The anatomy of a DQG certificate for quartet InC, (7e, 8o)

The bond length is set to 2.22 Å. H is the Coulomb Hamiltonian of 7 electrons in the 8 natural orbitals of a ⁴A₂ CASSCF/def2-SVP (core potential on In) solution, with 10 inner orbitals (5 a₁, 1 a₂, 2 b₁, 2 b₂) kept full. This finite model is defined by its integrals in double precision, and its lower bounds say nothing about the continuum.

Orbitals (C2v labels; main atomic weights):
1 (a₁): σ; C 2s 61%, In 5s 23%
2 (a₁): σ*; In 5s 67%, C 2s 16%
3 (a₁): σ; C 2p 74%, In 5p 13%
4 (b₁), 5 (b₂): π; C 2p 86%, In 5p 13%
6 (b₁), 7 (b₂): π*; In 5p 83%, C 2p 13%
8 (a₁): σ*; In 5p 56%, C 2p 18%

The determinant Φ with occupations |22111000⟩ and unpaired spins up lies at −226.9151 hartree. E is H's lowest quartet eigenvalue, in millihartree (mEh) from there, and −E will be called the correlation energy. Which spin and symmetry blocks of the D, Q and G conditions carry the lower bound, and which squares hold its slack?

Energy bounds are rounded outwards (lower ones down, upper ones up). The gaps and percentages that follow come from the printed numbers, except the channels' shares in Φ and Ψ, which are rounded to add up to 100%.

⟨H⟩ is linear in the one- and two-electron density matrices (the moments), so its minimum under conditions that every state obeys is a lower bound, here certified in interval arithmetic. The minimizing moments are called the optimum. With annihilators a, occupations n = a†a and their total N, ⟨B†B⟩ ≥ 0 for any linear combination B of monomials aa (D), a†a† (Q) or a†a (G). For aaa (T1) or a†aa (T2), the three-electron terms cancel in ⟨B†B + BB†⟩ ≥ 0. T2′ is ⟨B†B + CC†⟩ ≥ 0, where C is of type a†aa and B adds single annihilators to it. The moments are averaged over the quartet (Φ's and Ψ's below, too), and obey the sum rules ⟨S²⟩ = 15/4 and ⟨X(N − 7)⟩ = 0 for X = 1 or a†a. So the 7 electrons form 6 singlet and 15 triplet pairs, and the 9 holes 21/2 and 51/2. The singlet operators are P(p,q) = (a_p↑a_q↓ + a_q↑a_p↓)/√2, P(p,p) = a_p↑a_p↓ and C(p,q) = (a†_p↑a_q↑ + a†_p↓a_q↓)/√2, and the triplets are represented by R(p,q) = a_p↑a_q↑ and M(p,q) = a†_p↑a_q↓. Each condition thus splits into a singlet and a triplet channel, which are matrices with a row for each operator.

Full CI (352 ⁴A₂ functions) gives a state Ψ with the leading weights |22111000⟩ 0.925, |20111020⟩ 0.0087, |20111200⟩ 0.0087, |21201100⟩ 0.0077, |21210010⟩ 0.0077, |21111001⟩ 0.0033 and occupations 1.972, 1.926, 1.008, 0.987, 0.987, 0.045, 0.045, 0.030. Ψ proves E ≤ −53.64 and is numerically exact, so a lower bound's gap to that is its own slack. DQG gives E ≥ −92.8 in 0.09 s, a gap of 39.16 mEh, or 73% of the correlation energy.

The multipliers found write H − L = Σ w B†B, with L the bound and w ≥ 0 in mEh, up to the sum rules and the spin average. So in Φ the squares add up to −L = 92.8 mEh. These are the largest, with the leading terms of each normalized B (all such details are uncertified).
block | terms of B that annihilate Φ | its other terms | w | ⟨B†B⟩ in Φ | product
G singlet A₁ | 0.36 C(3,8) + 0.33 C(1,8) − 0.32 C(4,6) + … | 0.29 C(2,2) − 0.17 C(4,4) − 0.17 C(5,5) − 0.15 C(3,3) − 0.14 C(6,4) + … | 955 | 0.035 | 33.4
Q singlet A₁ | 0.63 P†(1,2) − 0.61 P†(2,2) − 0.32 P†(1,1) + … | −0.12 P†(6,6) − 0.12 P†(7,7) − 0.10 P†(3,8) + 0.09 P†(4,6) + 0.09 P†(5,7) + … | 169 | 0.048 | 8.11
D singlet A₁ | 0.62 P(8,8) + 0.50 P(6,6) + 0.50 P(7,7) + … | 0.19 P(2,2) + 0.10 P(1,1) + 0.04 P(2,3) − 0.03 P(1,2) + … | 166 | 0.047 | 7.80
G singlet B₁ | 0.71 C(1,4) + 0.53 C(2,6) + 0.25 C(2,4) + … | 0.12 C(6,2) + 0.11 C(4,1) − 0.07 C(8,4) − 0.04 C(6,3) | 203 | 0.024 | 4.87
That is 58% of the sum.

In Ψ they add up to the gap, and the bound would be exact if every B annihilated Ψ. These are the largest there.
block | terms of B that annihilate Φ | its other terms | w | ⟨B†B⟩ in Ψ | product
G singlet A₁ | 0.36 C(3,8) + 0.33 C(1,8) − 0.32 C(4,6) + … | 0.29 C(2,2) − 0.17 C(4,4) − 0.17 C(5,5) − 0.15 C(3,3) − 0.14 C(6,4) + … | 955 | 0.0067 | 6.40
G triplet A₁ | 0.73 M(1,8) − 0.40 M(1,1) + 0.24 M(1,3) + … | −0.08 M(8,3) + 0.08 M(3,2) + 0.07 M(6,4) + 0.07 M(7,5) + 0.05 M(4,4) + … | 213 | 0.011 | 2.34
D triplet A₁ | 0.81 R(1,8) + 0.42 R(3,8) + 0.25 R(2,8) + … | 0.02 R(2,3) − 0.02 R(1,2) | 394 | 0.0049 | 1.93
Q singlet A₁ | 0.60 P†(1,1) + 0.47 P†(1,2) + 0.33 P†(3,3) + … | 0.09 P†(4,6) + 0.09 P†(5,7) − 0.08 P†(3,8) + 0.05 P†(8,8) + 0.02 P†(6,6) + … | 320 | 0.0058 | 1.86
That is 32% of the sum.

Each channel's share of those two sums, over all its squares before rounding, and the bound without it:
channel | rows | in Φ | in Ψ | E ≥ without it | factor on the gap
D singlet | 36 | 16% | 13% | −108.3 | ×1.40
D triplet | 28 | < 1% | 5% | −94.1 | ×1.03
Q singlet | 36 | 18% | 17% | −116.1 | ×1.59
Q triplet | 28 | < 1% | < 1% | −92.8 | ×1.00
G singlet | 64 | 59% | 48% | −1026 | ×24.8
G triplet | 64 | 7% | 17% | −102.7 | ×1.25

Without the G singlet, the optimum violates G, for example on orbitals 1 [σ] and 4 [π]. Take B₁ = a†₁↑a₄↑ and B₂ = a†₁↓a₄↓.
rounded mean of | Ψ | optimum
B₁†B₁ = (1−n₁↑)n₄↑ = n₄↑ − n₁↑n₄↑ | 0.007 | −0.003
B₂†B₂ = (1−n₁↓)n₄↓ = n₄↓ − n₁↓n₄↓ | 0.007 | −0.003
B₁†B₂ = a†₄↑a₁↑a†₁↓a₄↓ = −a†₁↓a†₄↑a₄↓a₁↑ | −0.001 | −0.137
The last column's −0.003 for B₁ is already impossible, and the cross term makes it worse. For B = B₁ + B₂, ⟨B†B⟩ = −0.003 − 0.003 − 2×0.137 = −0.280, against 0.012 in Ψ.

Without the Q singlet, the optimum violates Q, for example on orbitals 1 [σ] and 5 [π]. Take B₁ = a†₁↑a†₁↓ and B₂ = a†₅↑a†₅↓.
rounded mean of | Ψ | optimum
B₁†B₁ = (1−n₁↑)(1−n₁↓) = 1 − n₁↑ − n₁↓ + n₁↑n₁↓ | 0.004 | 0.034
B₂†B₂ = (1−n₅↑)(1−n₅↓) = 1 − n₅↑ − n₅↓ + n₅↑n₅↓ | 0.018 | 0.002
B₁†B₂ = a₁↓a₁↑a†₅↑a†₅↓ = a†₅↑a†₅↓a₁↓a₁↑ | −0.001 | −0.078
In the last column the cross term's size exceeds the Cauchy–Schwarz limit √(0.034×0.002) = 0.008. For B = B₁ + B₂, ⟨B†B⟩ = 0.034 + 0.002 − 2×0.078 = −0.120, against 0.020 in Ψ.

Without the D singlet, the optimum violates D, for example on orbitals 4 [π] and 6 [π*]. Take B₁ = a₄↓a₄↑ and B₂ = a₆↓a₆↑.
rounded mean of | Ψ | optimum
B₁†B₁ = n₄↑n₄↓ | 0.005 | 0.024
B₂†B₂ = n₆↑n₆↓ | 0.011 | 0.011
B₁†B₂ = a†₄↑a†₄↓a₆↓a₆↑ | 0.000 | −0.076
In the last column the cross term's size exceeds the Cauchy–Schwarz limit √(0.024×0.011) = 0.016. For B = B₁ + B₂, ⟨B†B⟩ = 0.024 + 0.011 − 2×0.076 = −0.117, against 0.016 in Ψ.

Without the G triplet, the optimum violates G, for example on orbitals 1 [σ] and 2 [σ*]. For B = a†₁↑a₂↓, B†B = (1−n₁↑)n₂↓ = n₂↓ − n₁↑n₂↓ has the mean 0.009 in Ψ, but −0.020 in that optimum.

Without the D triplet, the optimum violates D, for example on orbitals 1 [σ] and 8 [σ*]. For B = a₈↑a₁↑, B†B = n₁↑n₈↑ has the mean 0.009 in Ψ, but −0.002 in that optimum.

Dropping a single symmetry block of G gives these lower bounds, and factors on the gap.
symmetry | rows | singlet | triplet
A₁ | 24 | −976 (×23.6) | −101.6 (×1.22)
A₂ | 8 | −96.1 (×1.08) | −92.8 (×1.00)
B₁ | 16 | −107.1 (×1.37) | −92.9 (×1.00)
B₂ | 16 | −107.1 (×1.37) | −92.9 (×1.00)

Adding three-index channels to DQG, one at a time:
added | rows | E ≥ | gap closed | seconds
T1 doublet | 168 | −75.9 | 43% | 0.2
T1 quartet | 56 | −92.3 | 1.3% | 0.1
T2′ doublet | 520 | −56.96 | 92% | 1.1
T2′ quartet | 224 | −82.9 | 25% | 0.2
all four | 968 | −56.95 | 92% | 1.4